Local energies of the spin-½ XX J₁–J₃ chain with a field along z

Each site n ∈ ℤ has a spin Sₙ of length ½ (ħ = 1), and

H = Σₙ [SˣₙSˣₙ₊₁ + SʸₙSʸₙ₊₁ + SˣₙSˣₙ₊₃ + SʸₙSʸₙ₊₃ − 0.5 Sᶻₙ].

Bound the ground-state energy per site, e, by Barta's inequality with Jastrow functions.

Bounds are rounded outwards (lower ones down, upper ones and ⟨H⟩ up). Gaps come from the printed bounds.

Turning S₁, S₃, … by π about z leaves no positive off-diagonal element. The ground state is then nonnegative, so for any ψ > 0, e is an average of the local energy Hψ/ψ per site over configurations, and at least its minimum.

For ψ = 1 the local energy is −0.25 on the repeated pattern ↑, 0.25 on ↓, −1 on ↑↓, −5/12 on ↑↑↓, −0.625 on ↑↑↑↓ and −0.5 on ↑↑↓↓, and a search of all patterns finds nothing lower than −1.

For ψ = Πₙ u^(2 SᶻₙSᶻₙ₊₁), lowering Sᶻₙ and raising Sᶻₙ₊₁ multiplies ψ by u^(−2Sᶻₙ₋₁ + 2Sᶻₙ₊₂); lowering Sᶻₙ and raising Sᶻₙ₊₃, by u^(−2Sᶻₙ₋₁ − 2Sᶻₙ₊₁ + 2Sᶻₙ₊₂ + 2Sᶻₙ₊₄) (with the values before the move).

pattern | local energy | at u = 11/12
↑ | −0.25 | −0.2500
↓ | 0.25 | 0.2500
↑↓ | −0.5(u² + u⁴) | −0.7732
↑↑↓ | −5/12 | −0.4167
↑↑↑↓ | −0.375 − 0.25u² | −0.5851
↑↑↑↓↓↓ | −1/3 − (1/6)(u⁻⁴ + u⁻²) | −0.7677

Each piece of the local energy depends on at most six consecutive spins, so a configuration is a path through overlapping words, and the lowest is a cycle. The table shows a few, including the lowest from a search of them all, the pattern ↑↓, so e ≥ −0.7732.

For ψ = Πₙ u^(2 SᶻₙSᶻₙ₊₁) v^(2 SᶻₙSᶻₙ₊₃), lowering Sᶻₙ and raising Sᶻₙ₊₁ multiplies ψ by u^(−2Sᶻₙ₋₁ + 2Sᶻₙ₊₂) v^(−2Sᶻₙ₋₃ + 2Sᶻₙ₋₂ − 2Sᶻₙ₊₃ + 2Sᶻₙ₊₄); lowering Sᶻₙ and raising Sᶻₙ₊₃, by u^(−2Sᶻₙ₋₁ − 2Sᶻₙ₊₁ + 2Sᶻₙ₊₂ + 2Sᶻₙ₊₄) v^(−2Sᶻₙ₋₃ + 2Sᶻₙ₊₆).

pattern | local energy | at u = 9/10, v = 9/10
↑ | −0.25 | −0.2500
↓ | 0.25 | 0.2500
↑↓ | −0.5(u²v⁴ + u⁴v²) | −0.5314
↑↑↓ | −1/12 − (1/3)v⁻⁴ | −0.5914
↑↑↑↓↓ | −0.25 − 0.4u⁻²v² | −0.6500
↑↑↓↑↓ | −0.25 − 0.4u²v⁻² | −0.6500
↑↑↑↑↓↓↓ | −5/28 − (1/7)u⁻⁴v² − (2/7)u⁻²v² | −0.6407
↑↑↓↑↓↑↓ | −5/28 − (2/7)u² − (1/7)(u²v² + u⁴v⁻²) | −0.6194

With words of ten spins, the search finds no cycle below the pattern ↑↑↑↓↓, so e ≥ −0.65.

A matrix-product state of bond dimension 32 gives e ≤ −0.582. Each row below optimizes one factor for every product of z components of its type, but for the conserved total, whose factor affects only ⟨H⟩ and is tuned for that. The factors printed above were simplified, so a row of the same type can do better. A gap is the distance to −0.582 as a fraction of |e| ≈ 0.582.

products | factors | e ≥ | gap | some lowest patterns | ⟨H⟩ in ψ | time without ⟨H⟩
pairs, distance ≤ 1 | 1 | −0.770 | 32% | ↑↓, ↑↑↑↓↓↓ | −0.545 | 0.01 s
pairs, distance ≤ 2 | 2 | −0.753 | 29% | ↑↓, ↑↑↑↓↓, ↑↑↑↓↓↓ | −0.539 | 0.01 s
pairs, distance ≤ 3 | 3 | −0.645 | 11% | ↑↑↑↓↓, ↑↑↓↑↓, ↑↑↑↑↓↓↓ | −0.558 | 0.02 s
pairs, distance ≤ 4 | 4 | −0.621 | 6.7% | ↑↑↓↑↓↑↓, ↑↑↑↑↑↓↓↓, ↑↑↑↑↑↑↓↓↓↓ | −0.566 | 0.06 s
pairs, distance ≤ 5 | 5 | −0.621 | 6.7% | ↑↑↓↑↓↑↓, ↑↑↑↑↑↓↓↓, ↑↑↑↓↓↑↑↓ | −0.565 | 0.2 s
pairs, distance ≤ 6 | 6 | −0.610 | 4.8% | ↑↑↑↓↓, ↑↑↑↑↑↓↓↓, ↑↑↑↓↓↑↑↓ | not computed | 0.8 s
degree ≤ 4, distance ≤ 4 | 14 | −0.618 | 6.2% | ↑↑↓↑↓↑↓, ↑↑↑↑↑↓↓↓, ↑↑↑↓↑↑↓↓ | −0.566 | 0.2 s
degree ≤ 4, distance ≤ 5 | 25 | −0.616 | 5.8% | ↑↑↓↑↓↑↓, ↑↑↑↑↑↓↓↓, ↑↑↑↓↑↑↓↓ | −0.565 | 1 s

So local energies and that state give −0.610 ≤ e ≤ −0.582. The lower bound comes from the optimized factors of the row “pairs, distance ≤ 6”, by a separate certificate that is not printed. For comparison, locally translation-invariant density matrices on seven spins give e ≥ −0.620 (0.2 s), a gap of 0.038, which is 1.4 times wider than the 0.028 of local energies.